Zero-point isotope shift between ¹²C³¹P and ¹³C³¹P

The ²Σ⁺ state of ¹²C³¹P, not rotating and with electron spin ignored, is modelled in cm⁻¹ on the whole line by

H = −7.79623 d²/dx² + V, V = 48770y² + 3800y³ + 1200y⁴ − 1000y⁵, y = 1 − e⁻ˣ < 1.

Here x = 2(r − 1.572) for a bond length r in Å, and the reduced mass 8.64912 u gives the kinetic coefficient K = 7.79623. V was fitted to CCSD(T)/def2-TZVPP energies from 1.36 to 1.86 Å (rms error 4 cm⁻¹ about its unrounded minimum) and made to keep a single well outside that range; the rounded numbers define H.

For ¹³C³¹P (reduced mass 9.15846 u) V is the same and K = 7.36265. With E(K) the lowest eigenvalue, bound Δ = E(7.79623) − E(7.36265), and the rms spread of r in ¹²C³¹P. All claims are about this model, not about experiment.

Bounds, including derived ones and any figure marked "at least", are rounded outwards (lower ones down, upper ones up). Percentages of Δ come from the printed bounds, and ⟨V⟩ is the printed upper bound less the kinetic energy.

Sturm's theorem gives V ≥ 47070(y + 0.00051)² − 0.35, a Morse curve, so at each K used below

E(K) ≥ 1.00051√(47070K) − K/4 − 0.35.

This is 603.7 for ¹²C³¹P and 586.8 for ¹³C³¹P. The state exp(−px − be⁻ˣ) has kinetic energy Kp/2. For ¹²C³¹P, p = 78.66 and b = 79.1 give 306.6257 and ⟨V⟩ ≈ 308.3173, so E ≤ 614.9430, with energy variance 20.71. For ¹³C³¹P, p = 80.96 and b = 81.4 give 298.0401 and ⟨V⟩ ≈ 299.6045, so E ≤ 597.6446, with energy variance 19.07. From V ≥ 47000y², the next levels are at least 1798 and 1748. Temple's inequality subtracts 20.71/1183.1 and 19.07/1150.4, leaving the lower bounds 614.9254 and 597.6279.

Subtracting gives 6 ≤ Δ ≤ 29 with the Morse bound. But H is linear in K, so E(K) is concave, and the slope Δ/0.43358 lies between those of chords reaching a distance h further out on either side, to fictitious masses. Errors in E are then multiplied by 0.43358/h, while curvature costs more as h grows. With h = 4, the Morse formula gives E(11.79623) ≥ 742.2 and E(3.36265) ≥ 396.8, so

(742.2 − 614.943)/4 ≤ Δ/0.43358 ≤ (597.6446 − 396.8)/4, or 13.7 ≤ Δ ≤ 21.8.

The table repeats this with three grades of bound on E, each also calculated at the fictitious masses. The last multiplies the trial state by a sextic in y (4 ms per mass), which gives [614.937316, 614.937317] and [597.639262, 597.639263] for the two real ones.

Δ from | Morse | Temple | Temple, 7 functions
subtraction | [6, 29] | [17.280, 17.316] | [17.298053, 17.298055]
h = 4 | [13.7, 21.8] | [15.2, 21.0] | [15.2, 21.0]
h = 1 | [11, 23] | [16.5, 18.3] | [16.5, 18.2]
h = 0.3 | [0, 34] | [16.86, 17.76] | [16.89, 17.74]
h = 0.07 | [−53, 85] | [16.90, 17.70] | [17.01, 17.60]
h = 0.01 | [−471, 488] | [16.2, 18.3] | [17.04, 17.56]

With the Morse bound, chords at h = 4 narrow the width from 133% of Δ to 47%. With Temple's, subtraction (0.21% of Δ) beats the best chords (4.6%, at h = 0.07). With 7 functions, subtraction (1.2×10⁻⁵% of Δ) beats the best chords (3.0%, at h = 0.01). The table's best ends give 17.298053 ≤ Δ ≤ 17.298055 cm⁻¹. The harmonic rule √48770·(√7.79623 − √7.36265) = 17.3917 is too high by at least 0.093; less the Morse term 0.43358/4 it is 17.2833, too low by at least 0.014.

The slope dE/dK is ⟨−d²/dx²⟩. Chords to K = 7.79623 ± 0.008, with 11 functions, put it between 39.32 and 39.3404, so Heisenberg's inequality gives Var x ≥ 1/(4·39.3404). In the other direction, the sum rule Σₙ(Eₙ − E₀)|x₀ₙ|² = 7.79623 gives Var x ≤ 7.79623/(E₁ − E₀). From V ≥ 47300(y + 0.003)² − 12, E₂ ≥ 2984, and Lehmann's method with 10 functions proves E₁ − E₀ ≥ 1219.84. Dividing by the scale 2 Å⁻¹, the rms spread of r in ¹²C³¹P lies in [3.985, 3.998] pm. A grid solution has 3.992 pm, with 0.55% of the sum rule beyond n = 1 (both uncertified). The harmonic value 3.97547 pm is too low by at least 0.0095 pm.

Gaps and ratios use the printed bounds unless stated. Intermediate decimals and uncertified values are each rounded from full precision.